A ladder of bounds on the lowest ¹Σ⁺, ³Σ⁺ and ³Π levels of BLiH⁷⁺ (line with spacings R and 2R, R = 0.8 bohr)

Two electrons move in the continuum around fixed nuclei: Li, H and B lie on a line in that order, with spacings R and 2R, where R = 0.8. In atomic units Ĥ = h₁ + h₂ + 1/r₁₂, with h = −∇²/2 − 3/r_Li − 1/r_H − 5/r_B. Energies omit the nuclear repulsion, 3/0.8 + 5/1.6 + 15/2.4 = 13.125. The point group is C∞v, of whose rotations about the z axis only multiples of 45° are used to sort the states. In each of the sectors ¹Σ⁺ (totally symmetric), ³Σ⁺ and ³Π (transforming like x), the levels are E₀ ≤ E₁ ≤ …, with each multiplet counted once. Enclose E₀.

Bounds are rounded outwards (lower ones and ρ down, upper ones up). Percentage gaps come from the printed numbers.

The simplest bound unites the centres. With the hydrogen-like g_A = −∇²/2 − 9/r_A, h = (1/3)g_Li + (1/9)g_H + (5/9)g_B, so dropping the repulsion and filling each g's shells gives at least −81 for singlets (1s²) and −50.625 for triplets (1s 2s). The states of h below −2.61 are counted by the eigenvalues above 1 of its Birman–Schwinger kernel. Expanding that in 1518 Sturmians, with a bound on the rest, shows that eigenvalue number 18 is at most 0.976, so there are only 17: 7×σ + 4×π + δ. Gaussian orbitals |i⟩ approximate those, and 5×σ + 2×π more allow for correlation. Bounds on their residuals prove h ≥ Σ eᵢ|i⟩⟨i| − 2.61(1 − P), where P projects on all 26. These are the main ones used below, with their radius about the centre of charge, their mean inverse distance from each kind of centre (which shows where they sit) and their e:

orbital | √⟨r²⟩ | ⟨1/r_Li⟩ | ⟨1/r_H⟩ | ⟨1/r_B⟩ | e
1σ | 1.03 | 0.42 | 0.63 | 5.00 | −14.380
2σ | 1.41 | 2.87 | 1.44 | 0.45 | −7.965
3σ | 0.993 | 0.92 | 1.21 | 1.06 | −5.815
1π | 1.33 | 0.45 | 0.65 | 1.22 | −4.980
4σ | 1.8 | 0.34 | 0.47 | 1.30 | −4.585
5σ | 1.4 | 1.02 | 1.29 | 0.93 | −4.000
2π | 1.6 | 0.86 | 0.88 | 0.59 | −3.952
3π | 2.0 | 0.66 | 0.63 | 0.61 | −2.835
4π | 2.5 | 0.36 | 0.44 | 0.59 | −2.696

¹Σ⁺ has 12·13/2 (σ⊗σ) + 6·7/2 (π⊗π) + 1·2/2 (δ⊗δ) = 100 configurations. ³Σ⁺ has 12·11/2 (σ⊗σ) + 6·5/2 (π⊗π) = 81 configurations. ³Π has 12·6 (σ⊗π) + 6·1 (π⊗δ) = 78 configurations. Without repulsion a configuration has its bare energy, the sum of its e. A state with an electron outside P is only known to lie above −14.380 − 2.61 = −16.990, a ceiling on every bound from these orbitals. Bazley's projection restores part of the repulsion: by Cauchy–Schwarz, 1/r₁₂ is at least the operator that is (Q r₁₂ Q)⁻¹ on a set Q of configurations and 0 elsewhere, so that replacement lowers every level.

Alone in Q, a configuration is lifted by 1/⟨r₁₂⟩, which is less than its true ⟨1/r₁₂⟩, while the others stay at their bare energies. The lowest few are:

sector | configuration | bare | ⟨r₁₂⟩ | bare + 1/⟨r₁₂⟩ | ⟨1/r₁₂⟩
¹Σ⁺ | (1σ)² | −14.380 − 14.380 = −28.760 | 0.4378 | −26.48 | 3.12
¹Σ⁺ | 1σ 2σ | −14.380 − 7.965 = −22.345 | 2.307 | −21.91 | 0.454
¹Σ⁺ | 1σ 3σ | −14.380 − 5.815 = −20.195 | 1.318 | −19.44 | 1.05
¹Σ⁺ | 1σ 4σ | −14.380 − 4.585 = −18.965 | 1.107 | −18.06 | 1.26
³Σ⁺ | 1σ 2σ | −14.380 − 7.965 = −22.345 | 2.307 | −21.91 | 0.452
³Σ⁺ | 1σ 3σ | −14.380 − 5.815 = −20.195 | 1.348 | −19.45 | 0.916
³Σ⁺ | 1σ 4σ | −14.380 − 4.585 = −18.965 | 1.141 | −18.09 | 1.05
³Σ⁺ | 1σ 5σ | −14.380 − 4.000 = −18.380 | 1.680 | −17.78 | 0.811
³Π | 1σ 1π | −14.380 − 4.980 = −19.360 | 1.107 | −18.46 | 1.11
³Π | 1σ 2π | −14.380 − 3.952 = −18.332 | 2.120 | −17.86 | 0.570
³Π | 1σ 3π | −14.380 − 2.835 = −17.215 | 2.168 | −16.75 | 0.591
³Π | 1σ 4π | −14.380 − 2.696 = −17.076 | 2.215 | −16.62 | 0.567

With Q made of all configurations of the lowest orbitals (32 s in all), each sector's first two levels are bounded as follows:

orbitals | size of Q in ¹Σ⁺ | E₀ ≥ | E₁ ≥ | size of Q in ³Σ⁺ | E₀ ≥ | E₁ ≥ | size of Q in ³Π | E₀ ≥ | E₁ ≥
1 | 1 | −26.477 | −22.345 | 0 | −22.345 | −20.195 | 0 | −19.360 | −18.332
2 | 3 | −26.476 | −21.912 | 1 | −21.912 | −20.195 | 0 | −19.360 | −18.332
3 | 6 | −26.455 | −21.903 | 3 | −21.904 | −19.433 | 0 | −19.360 | −18.332
5 | 7 | −26.451 | −21.903 | 3 | −21.904 | −19.433 | 3 | −18.456 | −18.332
7 | 16 | −26.397 | −21.901 | 10 | −21.901 | −19.391 | 5 | −18.452 | −18.332
12 | 25 | −26.389 | −21.900 | 16 | −21.900 | −19.385 | 14 | −18.443 | −17.813
17 | 39 | −26.382 | −21.900 | 27 | −21.900 | −19.377 | 32 | −18.422 | −17.792
21 | 61 | −26.332 | −21.898 | 46 | −21.898 | −19.368 | 50 | −18.416 | −17.782
26 | 100 | −26.096 | −21.897 | 81 | −21.898 | −19.346 | 78 | −18.381 | −17.762

For a normalized ψ of K symmetrized correlated Gaussians, λ = ⟨Ĥ⟩ is an upper bound and r = (Ĥ − λ)ψ is the residual. If λ < ρ ≤ E₁, then (Ĥ − E₀)(Ĥ − ρ) ≥ 0, which gives Temple's E₀ ≥ λ − ‖r‖²/(ρ − λ). Even with half its kinetic energy, h is certified to stay above −32. So with T the electrons' kinetic energy and any s > 0, Ĥ + c ≥ (T + s)/2 for c = 64 + s/2. Dividing the product by Ĥ + c discounts the residual's short wavelengths, and gives the weighted bound E₀ ≥ λ − μ(ρ + c)/(ρ − λ) for a certified μ ≥ 2⟨r|(T + s)⁻¹|r⟩. Both norms are rounded up far enough to cover the rounding of λ.

¹Σ⁺ has ρ = −21.897, s = 20 and c = 74:

K | λ | ‖r‖² | μ | Temple's bound | weighted bound | seconds
2 | −25.262 | 299 | 1.10 | −114.2 | −42.295 | 0.1
4 | −25.656 | 207 | 0.293 | −80.8 | −29.718 | 0.2
8 | −25.776 | 97.9 | 0.0334 | −51.1 | −26.225 | 0.5
16 | −25.7884 | 32.4 | 0.00271 | −34.12 | −25.8247 | 1.1
32 | −25.78981 | 12.5 | 0.000241 | −29.01 | −25.79304 | 2.6
64 | −25.789908 | 4.53 | 1.47×10⁻⁵ | −26.96 | −25.790105 | 6.1
128 | −25.7899141 | 3.17 | 1.86×10⁻⁶ | −26.605 | −25.7899390 | 17

In the last row ρ − λ = 3.8929141, so the weighted bound subtracts 1.86×10⁻⁶·52.103/3.8929141 ≤ 0.0000249.

³Σ⁺ has ρ = −19.346, s = 20 and c = 74:

K | λ | ‖r‖² | μ | Temple's bound | weighted bound | seconds
4 | −21.598 | 150 | 0.443 | −88.3 | −32.350 | 0.2
8 | −21.811 | 102 | 0.140 | −63.2 | −24.916 | 0.4
16 | −21.878 | 60.8 | 0.0278 | −45.9 | −22.479 | 0.9
32 | −21.8905 | 25.3 | 0.00357 | −31.84 | −21.9672 | 2.0
64 | −21.89201 | 9.57 | 0.000258 | −25.66 | −21.89755 | 4.7
128 | −21.892121 | 3.29 | 1.62×10⁻⁵ | −23.19 | −21.892469 | 14
256 | −21.8921265 | 1.95 | 3.08×10⁻⁶ | −22.658 | −21.8921927 | 52

In the last row ρ − λ = 2.5461265, so the weighted bound subtracts 3.08×10⁻⁶·54.654/2.5461265 ≤ 0.0000662.

³Π has ρ = −17.762, s = 20 and c = 74 (its Gaussians also reach ³Φ, which Bazley's bound puts above −16.990):

K | λ | ‖r‖² | μ | Temple's bound | weighted bound | seconds
4 | −18.153 | 128 | 0.241 | −345.6 | −52.817 | 0.4
8 | −18.291 | 86.6 | 0.0992 | −182.0 | −28.837 | 0.8
16 | −18.345 | 48.1 | 0.0203 | −100.9 | −20.304 | 1.8
32 | −18.356 | 20.0 | 0.00286 | −52.1 | −18.627 | 3.9
64 | −18.3574 | 7.91 | 0.000391 | −31.7 | −18.3944 | 9.3
128 | −18.35757 | 4.97 | 0.000102 | −26.71 | −18.36721 | 25
256 | −18.35760 | 4.40 | 3.29×10⁻⁵ | −25.75 | −18.36071 | 82

In the last row ρ − λ = 0.59560, so the weighted bound subtracts 3.29×10⁻⁵·56.238/0.59560 ≤ 0.00311.

Here are the lower bounds together. In brackets is each one's gap to the best upper bound, relative to the ionization energy (the ion's ground energy, from a separate trial function, less this level's upper bound: −14.378 + 25.789 = 11.411 for ¹Σ⁺, −14.378 + 21.892 = 7.514 for ³Σ⁺, −14.378 + 18.357 = 3.979 for ³Π).

method | ¹Σ⁺ | ³Σ⁺ | ³Π
united centres | −81 (484%) | −50.625 (382%) | −50.625 (811%)
bare | −28.760 (26%) | −22.345 (6.0%) | −19.360 (25%)
Bazley, one configuration | −26.477 (6.0%) | −21.912 (0.26%) | −18.457 (2.5%)
Bazley, 26 orbitals | −26.096 (2.7%) | −21.898 (0.078%) | −18.381 (0.59%)
Temple | −26.605 (7.1%) | −22.658 (10%) | −25.75 (186%)
weighted | −25.7899390 (0.00022%) | −21.8921927 (0.00088%) | −18.36071 (0.078%)
E₀ ∈ | [−25.7899390, −25.7899141] | [−21.8921927, −21.8921265] | [−18.36071, −18.35760]

³Σ⁺ − ¹Σ⁺ is in [3.8977214, 3.8978125], and the first row whose bound on ³Σ⁺ proves that order is "bare". ³Π − ¹Σ⁺ is in [7.4292041, 7.4323390], and the first row whose bound on ³Π proves that order is "bare". Adding 13.125 for the centres puts ¹Σ⁺ above −12.665, at least 9.307 above separated ground-state B³⁺ + Li³⁺ + H⁺ (at most −(5 − 5/16)² ≤ −21.972, by a screened 1s² trial function). Adding 13.125 for the centres puts ³Σ⁺ above −8.768, at least 8.232 above separated ground-state B⁴⁺ + Li²⁺ + H⁺ (−25/2 − 9/2 = −17). The lowest triplet is ³Σ⁺, as the same methods give ³Π ≥ −18.36071 and at least −16.990 in every other sector. The last trial functions have these means, which are not bounds (Σ runs over the electrons, and equivalent centres are averaged):

state | kinetic energy | r₁₂ | 1/r₁₂ | Σ1/r_Li | Σ1/r_H | Σ1/r_B
¹Σ⁺ | 22.002 | 0.483 | 2.811 | 0.837 | 1.258 | 9.367
³Σ⁺ | 16.904 | 2.33 | 0.445 | 3.327 | 2.045 | 5.443
³Π | 14.555 | 1.43 | 0.876 | 0.959 | 1.347 | 5.913